Testing second-order perturbation theory for a hindered plane rotor

(a) A plane rotor has H = −d²/dθ² + V with V = −4 cos θ + 3 cos 2θ, on 2π-periodic functions and in units of its rotational constant. E₀ is its lowest energy among states odd in θ. Let C be the energy through second order in P = V. First order is too high and the second-order term is negative, which suggests E₀ ≥ C. Prove or refute this.
(b) As in (a), with V = −6 cos θ + 3 cos 2θ.

Bounds are rounded outwards (lower ones down, upper ones up), and in the proof C is rounded towards E₀. Gaps and percentages come from the rounded numbers as printed.

(a) Writing ψ = f(θ) sin θ turns H into −∇² + V on f, where ∇²f = f″ + 2f′ cot θ, with weight sin²θ, and V gains the constant 1. With c = cos θ ∈ [−1, 1] and the constant 1 included, V = 6c² − 4c − 2.

Without P = 6c² − 4c − 3 the state is φ = 1, at energy 1. Averaging over the normalized measure, ⟨cⁿ⁺²⟩/⟨cⁿ⟩ = (n + 1)/(n + 4) and odd moments vanish, so ⟨c²⟩ = 1/4 and ⟨c⁴⟩ = 1/8. Then the first order is ⟨6c² − 4c − 3⟩ = 3/2 − 3 = −3/2. The correction gφ solves −∇²g = −6c² + 4c + 3/2, and matching powers gives g = 4c/3 − 3c²/4. The second order is
  ⟨g(P + 3/2)⟩ = ⟨−9c⁴/2 + 11c³ − 101c²/24 − 2c⟩ = −9/16 − 101/96 = −155/96
so C = 1 − 3/2 − 155/96 = −203/96 < −2.114.

For real W(θ), integrating ‖f′ + Wf‖² by parts gives H = A†A + U, with A = d/dθ + W and U = V + div W − W², where div W = W′ + 2W cot θ. As A†A ≥ 0, E₀ ≥ inf U, and a number lies under U if the difference can be written with no negative term. With W = (bc + a) sin θ, U = b²c⁴ + 2abc³ + (a² − b² + 4b + 6)c² + (−2ab + 3a − 4)c − a² − b − 2, and inf U is largest near a = 0.761 and b = −1.18. For W = (3/4 − 7c/6) sin θ,
  div W = −14c²/3 + 9c/4 + 7/6 and W² = −49c⁴/36 + 7c³/4 + 115c²/144 − 7c/4 + 9/16
  U = 49c⁴/36 − 7c³/4 + 77c²/144 − 67/48
  U + 57/40 = 49c⁴/36 − 7c³/4 + 77c²/144 + 7/240 = (49/36)c²(c − 9/14)² + (1/36)(c + 1)(1 − c) + 1/720 ≥ 0
so E₀ ≥ −57/40 = −1.425. That exceeds C, so the claim is true here.

Upper bound. The mean energy of any trial state is at least E₀. Take f = 1 + 2c/3, so that f′ = −(2/3) sin θ. Averaging over the normalized measure, ⟨cⁿ⁺²⟩/⟨cⁿ⟩ = (n + 1)/(n + 4) and odd moments vanish, so ⟨c²⟩ = 1/4 and ⟨c⁴⟩ = 1/8. Then
  norm = ⟨4c²/9 + 4c/3 + 1⟩ = 1/9 + 1 = 10/9
  kinetic = ⟨−4c²/9 + 4/9⟩ = −1/9 + 4/9 = 1/3
  potential = ⟨8c⁴/3 + 56c³/9 − 2c²/9 − 20c/3 − 2⟩ = 1/3 − 1/18 − 2 = −31/18
and E₀ ≤ (1/3 − 31/18)/(10/9) = −5/4 = −1.25.

A more flexible state does better. Take f = 1 + 2c/3 − c²/3, so that f′ = (2c/3 − 2/3) sin θ. With ⟨c⁶⟩ = 5/64 as well,
  norm = ⟨c⁴/9 − 4c³/9 − 2c²/9 + 4c/3 + 1⟩ = 1/72 − 1/18 + 1 = 23/24
  kinetic = ⟨−4c⁴/9 + 8c³/9 − 8c/9 + 4/9⟩ = −1/18 + 4/9 = 7/18
  potential = ⟨2c⁶/3 − 28c⁵/9 + 2c⁴/9 + 88c³/9 + 10c²/9 − 20c/3 − 2⟩ = 5/96 + 1/36 + 5/18 − 2 = −473/288
and E₀ ≤ (7/18 − 473/288)/(23/24) = −361/276 < −1.307.

So −1.425 ≤ E₀ ≤ −1.307, a gap of 5.1% of the height above the bottom of the well (2.33). Numerically (uncertified) E₀ ≈ −1.3358. On the same scale the lower bound misses it by 3.8%, and the upper bounds −1.250 and −1.307 by 3.7% and 1.2%. C ≈ −2.1146 lies below the numerical E₀ by 33% of that scale.

(b) With c = cos θ ∈ [−1, 1] and the constant 1 included, V = 6c² − 6c − 2.

Without P = 6c² − 6c − 3 the state is φ = 1, at energy 1. Averaging over the normalized measure, ⟨cⁿ⁺²⟩/⟨cⁿ⟩ = (n + 1)/(n + 4) and odd moments vanish, so ⟨c²⟩ = 1/4 and ⟨c⁴⟩ = 1/8. Then the first order is ⟨6c² − 6c − 3⟩ = 3/2 − 3 = −3/2. The correction gφ solves −∇²g = −6c² + 6c + 3/2, and matching powers gives g = 2c − 3c²/4. The second order is
  ⟨g(P + 3/2)⟩ = ⟨−9c⁴/2 + 33c³/2 − 87c²/8 − 3c⟩ = −9/16 − 87/32 = −105/32
so C = 1 − 3/2 − 105/32 = −121/32 < −3.78.

With W = a sin θ, U = (a² + 6)c² + (3a − 6)c − a² − 2, and inf U is largest near a = 0.573. For W = sin θ,
  div W = 3c and W² = 1 − c²
  U = 7c² − 3c − 3
  U + 10/3 = 7c² − 3c + 1/3 = 7(c − 3/14)² + 1/84 ≥ 0
so E₀ ≥ −10/3 > −3.34. That exceeds C, so the claim is true here.

Upper bound. Take f = 1 + c, so that f′ = −sin θ. Averaging over the normalized measure, ⟨cⁿ⁺²⟩/⟨cⁿ⟩ = (n + 1)/(n + 4) and odd moments vanish, so ⟨c²⟩ = 1/4 and ⟨c⁴⟩ = 1/8. Then
  norm = ⟨c² + 2c + 1⟩ = 1/4 + 1 = 5/4
  kinetic = ⟨−c² + 1⟩ = −1/4 + 1 = 3/4
  potential = ⟨6c⁴ + 6c³ − 8c² − 10c − 2⟩ = 3/4 − 2 − 2 = −13/4
and E₀ ≤ (3/4 − 13/4)/(5/4) = −2.

So −3.34 ≤ E₀ ≤ −2.00, a gap of 54% of the height above the bottom of the well (2.47). Numerically (uncertified) E₀ ≈ −2.027. On the same scale the lower bound misses it by 53%, and the upper by 1.1%. C ≈ −3.781 lies below the numerical E₀ by 71% of that scale.